LiBe⁶⁺ at a bond length of 4, lowest δ state: a lower bound from the local energy, built term by term

An electron moves around two fixed nuclei on the z axis: A, of charge 4, at z = −2, and B, of charge 3, at z = 2. Its distances are a from A and b from B. E is the lowest level with angular momentum 2 about the z axis. In atomic units, without the constant Coulomb energy between A and B,
  H = −∇²/2 + V, with V = −4/a − 3/b.
A large variational calculation gives E ≈ −1.604077 (computed), and the continuum for this symmetry starts at 0. The task is to prove a lower bound without a basis set.

The configurations are |a − b| ≤ 4 ≤ a + b. Let c = (a² + b² − 16)/(2ab), the cosine of the angle between the directions to A and B. The lowest state is unique and has no nodes beyond those that its symmetry forces, so it is χ times a function of a and b, where χ = (x + iy)². As ∇²χ = 0, ∇²(χf) = χΔf, where Δf = ∇²f + 2∇χ·∇f/χ. Then
  |∇a|² = 1, |∇b|² = 1, ∇a·∇b = c, Δa = 6/a, Δb = 6/b.

The local energy of φ = χ exp(−S) is
  W = Hφ/φ = V + ΔS/2 − |∇S|²/2.
For any state ψ of this form, integration by parts gives ⟨ψ|H − W|ψ⟩ = ∫|∇ψ − ψ∇φ/φ|²/2 ≥ 0, so E ≥ inf W (Barta's inequality). Here S must be finite inside the region. It may have cusps, but no kink across a surface, which would add a delta function to W. W is concave in the coefficients of S, so optimizing them is a convex problem with one constraint for each configuration, and only a few constraints are active. Adding a multiple of f to S changes W at the rate Δf/2 − ∇S·∇f. It can raise the best bound by at most its coefficient times the sum of these rates, weighted by the active constraints' Lagrange multipliers. Limits are for ε → 0⁺. Where W diverges, the constraint is that its leading coefficient is not negative, and the rates are those of that coefficient. The rates use the printed coefficients. Multipliers and optimized values are only computed. The multipliers add up to 1, apart from those where W diverges, and negligible ones are left out. “Proved” means that W ≥ the bound, with its denominators cleared, was verified rigorously for all configurations by Bernstein subdivision. Proved bounds are rounded down, and the gaps and their percentages come from the bounds and E as printed.

Start with S = αa + βb, for which
  W = (3α − 4)/a + 3(β − 1)/b − α²/2 − β²/2 − αβc.
With β = 1 and α = 1.34, E ≥ −2.74 is proved, which leaves a gap of 1.1 to the computed E.
At the optimum, the active constraints are:
  (1) a = 2, b = 6 (on the axis, on the side of A): W = −α²/2 − αβ − β²/2 + 3α/2 + β/2 − 5/2, multiplier 1
  (2) a = 4 + ε, b = ε (at B): εW → 3β − 3, multiplier 0.61
  (3) a = ε, b = 4 + ε (at A): εW → 3α − 4, multiplier 0.28
Constraint (1) lies on a = b − 4, where
  W = 3(β − 1)/b − (α + β)²/2 + (3α − 4)/(b − 4).

Each new term comes from a scan of simple ones, with constants sized from the variational wave function. Every candidate in turn is added, with all the coefficients roughly optimized, and one is picked by how much of the gap it closes, with a penalty for a long Δf. The other candidates shown are sampled afterwards, favouring those that gain, but leaving out any that beat it or nearly tie. Pairs of the candidates shown are tried too, though some may be skipped. A pair is kept only if it looks clearly better than those tried that include the term picked and have no tiny coefficient. The search also tries dropping a term that it added earlier, or changing any constant in it. These tries are reported only when they are adopted.

Round 1. About 40 candidates are tried for a term γf, including these:
  f = ln(5 + b), Δf = 6/(b(5 + b)) − 1/(5 + b)².
  f = ln(1 + b), Δf = 6/(b(1 + b)) − 1/(1 + b)².
  f = (a − b)², Δf = 28 − 12a/b − 12b/a − 4c.
  f = ln(14 + a − b), Δf = 6/(a(14 + a − b)) − 6/(b(14 + a − b)) + 2(c − 1)/(14 + a − b)².
One more from the sample is left out, because its weighted sum of rates is unreliable.
With all the coefficients optimized again:
  f | rates at (1), (2), (3) | weighted sum | best γ | bound
  ln(5 + b) | −0.17, 0.6, 0 | 0.20 | no gain (meaning under about 1% of what is left to gain)
  ln(1 + b) | −0.27, 3, 0 | 1.6 | no gain
  (a − b)² | −8, −24, −24 | −29 | −0.058 | −1.65
  ln(14 + a − b) | 0.1, −0.17, 0.3 | 0.080 | 24 | −1.69
Keep (a − b)², so that S = αa + βb + γ(a − b)².
With γ = −0.057, β = 0.58 and α = 1.03, E ≥ −1.65 is proved, which leaves a gap of 0.046.
At the optimum, the active constraints are:
  (1) a = 2.07, b = 4.2 (on the side of A): multiplier 0.95
  (2) a = 5.1, b = 1.1 (on the axis, on the side of B): multiplier 0.05
Constraint (2) lies on a = 4 + b, where
  W = 3(β − 8γ − 1)/b − (α + β)²/2 + (3α + 24γ − 4)/(4 + b).

Round 2. About 40 candidates are tried for a term δf, including these:
  f = ln(10 + b), Δf = 6/(b(10 + b)) − 1/(10 + b)².
  f = (a − b)⁶, Δf = 36(a − b)⁵/a − 36(a − b)⁵/b + 60(1 − c)(a − b)⁴.
  f = 1/(a + b), Δf = −6/(a(a + b)²) − 6/(b(a + b)²) + 4(1 + c)/(a + b)³.
  f = b²/(20 + b²), Δf = 14/(20 + b²) − 22b²/(20 + b²)² + 8b⁴/(20 + b²)³.
  f = (a − b)³, Δf = −18a²/b + 66a + 18b²/a − 66b − 12ac + 12bc.
  f = (a − b)²/(10 + (a − b)²), Δf = 20(160 − 118a² + 236ab − 118b² − 3a⁴ + 12a³b − 18a²b² + 12ab³ − 3b⁴)/(ab(10 + a² − 2ab + b²)³).
One more from the sample is left out, because its weighted sum of rates is unreliable.
With all the coefficients optimized again:
  f | rates at (1), (2) | weighted sum | best δ | bound
  ln(10 + b) | −0.0065, 0.097 | −0.0013 | −2.5 | −1.647
  (a − b)⁶ | 380, −13000 | −290 | −0.0000033 | −1.649
  1/(a + b) | 0.011, 0.014 | 0.011 | 0.92 | −1.639
  b²/(20 + b²) | −0.019, 0.14 | −0.011 | −1.2 | −1.638
  (a − b)³ | −6.8, −100 | −11 | −0.0034 | −1.622
  (a − b)²/(10 + (a − b)²) | −0.039, −0.25 | −0.050 | −0.31 | −1.635
Keep (a − b)³, so that S = αa + βb + γ(a − b)² + δ(a − b)³.
With δ = −0.0034, γ = −0.058, β = 0.52 and α = 1.07, E ≥ −1.6219 is proved, which leaves a gap of 0.018.
At the optimum, the active constraints are:
  (1) a = 2.26, b = 4.04 (on the side of A): multiplier 0.79
  (2) a = 4.17, b = 2.15 (on the side of B): multiplier 0.14
  (3) a = 1.2, b = 5.2 (on the axis, on the side of A): multiplier 0.07

Round 3. About 35 candidates are tried for a term ηf, including these:
  f = ln(2 + a + b), Δf = 6/(a(2 + a + b)) + 6/(b(2 + a + b)) − 2(1 + c)/(2 + a + b)².
  f = ln(5 + a − b), Δf = 6/(a(5 + a − b)) − 6/(b(5 + a − b)) + 2(c − 1)/(5 + a − b)².
  f = ln(10 + a), Δf = 6/(a(10 + a)) − 1/(10 + a)².
  f = (a − b)⁴, Δf = 24(a − b)³/a − 24(a − b)³/b + 24(1 − c)(a − b)².
With all the coefficients optimized again:
  f | rates at (1), (2), (3) | weighted sum | best η | bound
  ln(2 + a + b) | −0.018, −0.020, −0.041 | −0.020 | −0.75 | −1.6071
  ln(5 + a − b) | −0.082, −0.11, 1.9 | 0.053 | 0.060 | −1.6203
  ln(10 + a) | −0.0049, −0.027, 0.077 | −0.0023 | −2.5 | −1.6182
  (a − b)⁴ | 28, 10, −490 | −11 | −0.00012 | −1.6210
Keep ln(2 + a + b), so that S = αa + βb + γ(a − b)² + δ(a − b)³ + η ln(2 + a + b).
With η = −0.75, δ = −0.0033, γ = −0.0571, β = 0.6127 and α = 1.16, E ≥ −1.6072 is proved, which leaves a gap of 0.0031.
At the optimum, the active constraints are:
  (1) a = 2.5, b = 4.28 (on the side of A): multiplier 0.66
  (2) a = 4.4, b = 2.4 (on the side of B): multiplier 0.17
  (3) a = 1.1, b = 2.9 (between A and B, on the side of A): multiplier 0.09
  (4) a = 1.4, b = 5.4 (on the axis, on the side of A): multiplier 0.08
Constraint (3) lies on a = 2 + 0.5ℓ, b = 2 − 0.5ℓ for some ℓ, where
  W = 4γ + 12δℓ + (6α + η − 8)/(4 + ℓ) + 12γℓ/(4 + ℓ) + 18δℓ²/(4 + ℓ) + (6β + η − 6)/(4 − ℓ) − 12γℓ/(4 − ℓ) − 18δℓ²/(4 − ℓ) − (α − β + 4γℓ + 6δℓ²)²/2.

Round 4. About 35 candidates are tried for a term ζf, including these:
  f = ln(5 + a − b).
  f = a², Δf = 14. It makes ε²W → −2ζ² at a = 1/ε + 4, b = 1/ε, so ζ = 0.
  f = (a − b)⁶.
  f = b²/(20 + b²).
With all the coefficients optimized again:
  f | rates at (1), (2), (3), (4) | weighted sum | best ζ | bound
  ln(5 + a − b) | −0.069, −0.094, −0.23, 1.6 | 0.046 | 0.057 | −1.6058
  (a − b)⁶ | 180, 160, 640, −9800 | −580 | −0.0000035 | −1.6057
  b²/(20 + b²) | −0.0303, 0.0185, 0.273, −0.105 | −0.00068 | no gain
Keep (a − b)⁶, so that S = αa + βb + γ(a − b)² + δ(a − b)³ + η ln(2 + a + b) + ζ(a − b)⁶.
With ζ = −0.0000035, η = −0.75, δ = −0.0039, γ = −0.05883, β = 0.6138 and α = 1.1575, E ≥ −1.60575 is proved, which leaves a gap of 0.0017.
At the optimum, the active constraints are:
  (1) a = 2.63, b = 4.16 (on the side of A): multiplier 0.4098
  (2) a = 1.82, b = 4.99 (on the side of A): multiplier 0.27
  (3) a = 4.2, b = 2.6 (on the side of B): multiplier 0.23
  (4) a = 1.25, b = 2.75 (between A and B, on the side of A): multiplier 0.09
  (5) a = 0.4, b = 3.6 (between A and B, on the side of A): multiplier 0.0002

Round 5. About 30 candidates are tried for a term κf, including these:
  f = ln(10 + b).
  f = ab/(30 + ab), Δf = −30(480 − 210a² − 16ab − 210b² − 3a³b − 3ab³)/(ab(30 + ab)³).
  f = b/(3 + a), Δf = 6/(b(3 + a)) − 6b/(a(3 + a)²) − 2c/(3 + a)² + 2b/(3 + a)³.
  f = (a − b)⁴.
  f = 1/(a + b).
With all the coefficients optimized again:
  f | rates at (1), (2), (3), (4), (5) | weighted sum | best κ | bound
  ln(10 + b) | −0.0106, −0.0398, 0.00308, 0.149, 0.137 | −0.00094 | no gain
  ab/(30 + ab) | −0.030, −0.014, −0.021, 0.15, 0.69 | −0.0073 | no gain
  b/(3 + a) | 0.021, −0.13, 0.032, 0.31, −1.3 | 0.0085 | no gain
  (a − b)⁴ | 19, −49, 11, 59, −350 | 2.3 | 0.000072 | −1.60562
  1/(a + b) | 0.016, 0.020, 0.016, −0.22, −0.52 | −0.0043 | −0.11 | −1.60528
Keep 1/(a + b), so that S = αa + βb + γ(a − b)² + δ(a − b)³ + η ln(2 + a + b) + ζ(a − b)⁶ + κ/(a + b).
With κ = −0.1, ζ = −0.0000035, η = −0.824, δ = −0.00394, γ = −0.059, β = 0.6203 and α = 1.1637, E ≥ −1.60533 is proved, which leaves a gap of 0.0013.
At the optimum, the active constraints are:
  (1) a = 1.85, b = 3.39 (on the side of A): multiplier 0.35
  (2) a = 4.6, b = 3 (on the side of B): multiplier 0.25
  (3) a = 2.3, b = 5.47 (on the side of A): multiplier 0.17
  (4) a = 3.1, b = 4.7 (on the side of A): multiplier 0.14
  (5) a = 1.03, b = 4.2 (on the side of A): multiplier 0.07
  (6) a = 3.4, b = 1.8 (on the side of B): multiplier 0.02

Round 6. About 30 candidates are tried for a term νf, including these:
  f = ln(30 + ab), Δf = −5(96 − 42a² − 42b² − a³b − ab³)/(ab(30 + ab)²).
  f = b²/(50 + b²), Δf = 14/(50 + b²) − 22b²/(50 + b²)² + 8b⁴/(50 + b²)³.
  f = (a − b)⁴.
  f = a². It makes ε²W → −2ν² at a = 1/ε + 4, b = 1/ε, so ν = 0.
  f = (a − b)²/(5 + (a − b)²), Δf = 10(80 − 83a² + 166ab − 83b² − 3a⁴ + 12a³b − 18a²b² + 12ab³ − 3b⁴)/(ab(5 + a² − 2ab + b²)³).
With all the coefficients optimized again:
  f | rates at (1), (2), (3), (4), (5), (6) | weighted sum | best ν | bound
  ln(30 + ab) | 0.0662, −0.0613, −0.0697, −0.0785, 0.188, 0.0940 | 0.000046 | no gain
  b²/(50 + b²) | 0.060, −0.011, −0.068, −0.039, 0.0046, 0.078 | 0.0031 | no gain
  (a − b)⁴ | 34, 8.4, −36, 15, −100, 19 | 3.4 | 0.000072 | −1.60519
  (a − b)²/(5 + (a − b)²) | −0.0040, −0.14, −0.088, −0.0097, −0.26, −0.32 | −0.077 | −0.0089 | −1.60484
Keep (a − b)²/(5 + (a − b)²), so that S = αa + βb + γ(a − b)² + δ(a − b)³ + η ln(2 + a + b) + ζ(a − b)⁶ + κ/(a + b) + ν(a − b)²/(5 + (a − b)²).
With ν = −0.009, κ = −0.1, ζ = −0.000002, η = −0.824, δ = −0.00351, γ = −0.05697, β = 0.61857 and α = 1.165, E ≥ −1.60488 is proved, which leaves a gap of 0.00080.

In all, S = 1.165a + 0.61857b − 0.05697(a − b)² − 0.00351(a − b)³ − 0.824 ln(2 + a + b) − 0.000002(a − b)⁶ − 0.1/(a + b) − 0.009(a − b)²/(5 + (a − b)²)
gives E ≥ −1.60488. The gap is 0.071% of the first one, and 0.050% of the binding energy. Optimized, all the terms give −1.60484, and leaving out one that was added earlier would give:
  without (a − b)²: −1.715
  without (a − b)³: −1.6217
  without ln(2 + a + b): −1.6099
  without (a − b)⁶: −1.60544
  without 1/(a + b): −1.60527